Ground-state energy of soft matter in the plane with the flat-topped repulsion exp(−r³)

Identical classical particles lie in the plane at mean density 1, with the pair energy v(r) = exp(−r³). They may coincide. Bound e₀, the infimum of the energy per particle e over all periodic configurations, with any cell and any number of particles in it.

Bounds are rounded outwards (lower ones down, upper ones up). Unless stated otherwise, gaps come from the printed bounds.

Poisson summation gives, for any smooth and rapidly falling radial h,
e = [ĥ(0) − h(0)]/2 + ½ Σ n (v − h)(r) + ½ Σ m ĥ(k),
where n is the mean number of partners at distance r, m ≥ 0 is the Bragg intensity at |k| > 0 (1 for each reciprocal vector of a lattice), and transforms use exp(−2πik·x). The first term is Cohn and Kumar's bound if h ≤ v and ĥ ≥ 0. Numerically v̂(0) = 2.836, and v̂ dips to −0.082 at k = 0.79, so h = v isn't allowed. The triangular crystal has its first Bragg shell at 1.075, and putting that at the dip would take (1.075/0.79)² = 1.9 particles per site.

The best trial crystal from a wider scan, and four of its rivals, with each pair on a site costing v(0) = 1. Both v and e use the unrounded r, and e covers all shells, with the tail bounded.
crystal | per site | first three r (n) on other sites | v(r) | e, at most
triangular | 2 | 1.52 (12), 2.632 (12), 3.039 (12) | 0.0299, 1.2×10⁻⁸, <10⁻¹² | 0.6795
square | 2 | 1.414 (8), 2 (8), 2.828 (8) | 0.0591, 0.000335, 1.5×10⁻¹⁰ | 0.7378
square | 1 | 1 (4), 1.414 (4), 2 (4) | 0.368, 0.0591, 0.000335 | 0.855
honeycomb | 1 | 0.877 (3), 1.52 (6), 1.755 (3) | 0.509, 0.0299, 0.00450 | 0.860
triangular | 1 | 1.075 (6), 1.861 (6), 2.149 (6) | 0.289, 0.00158, 4.89×10⁻⁵ | 0.873

A certificate of degree 3. With x = 0.5πr² and y = πk²/0.5, the transform takes x, x², x³ times e⁻ˣ to 1 − y, 2 − 4y + y², 6 − 18y + 9y² − y³ times 0.5^(−1) e⁻ʸ. So
h = (0.9996 + 0.2087x + 0.09173x² − 0.03893x³) e⁻ˣ has
ĥ = 0.5^(−1) (1.15818 + 0.12512y − 0.25864y² + 0.03893y³) e⁻ʸ.
Interval arithmetic proves h ≤ v and ĥ ≥ 0. It's nearly tight at r = 0 (v = 1.000, h = 0.9996), r = 1.46 (v = 0.04451, h = 0.04447) and k = 0.81 (ĥ = 0.00019). With ĥ(0) = 2.3164 it gives e₀ ≥ 0.658.

Higher degrees, verified in the same way, with the best of five widths. Gaps are relative to the upper bound. The shells (uncertified) are the first with a weight over 0.001 in the relaxed optimum, the cheapest n, m ≥ 0 that obey Poisson's formula to that degree. No configuration need have them.
degree | x/πr² | r (n) | k (m) | lower bound | gap | seconds (for that width)
3 | 0.5 | 0 (0.8), 1.456 (11.4) | 0.81 (6.35) | 0.6594 | 3.0% | 0.04
7 | 0.5 | 0 (0.83), 1.455 (11), 2.604 (17.4) | 0.795 (6.03), 1.426 (9.84) | 0.6684 | 1.6% | 0.07
15 | 0.5 | 0 (0.83), 1.454 (11), 2.523 (11.2) | 0.794 (6), 1.378 (6.15) | 0.6693 | 1.5% | 0.08
27 | 0.8 | 0 (0.83), 1.454 (11), 2.519 (11) | 0.794 (6), 1.375 (6) | 0.6694 | 1.5% | 0.2
Degree 41 gave no better verified bound. So 0.6694 ≤ e₀ ≤ 0.6795.

The gap, from unrounded values, shell by shell in the best trial state:
shell | n or m | share of gap
r = 0 | 1 | under 0.1%
r = 1.52 | 12 | 40.4%
r = 2.632 | 12 | 0.9%
k = 0.76 | 6 | 53.7%
k = 1.316 | 6 | 3.4%
k = 1.52 | 6 | 0.6%
Farther shells supply 1.0%.

The last h also proves e₀ ≥ 1.1694ρ − 0.5 at every density ρ. If no two particles are closer than r₀, h ≤ v is only needed beyond it, and degree 41 gives e ≥ 0.6707 for r₀ = 0.05, e ≥ 0.6744 for r₀ = 0.1 and e ≥ 0.6896 for r₀ = 0.2. So no configuration that keeps all particles 0.2 apart can reach e₀.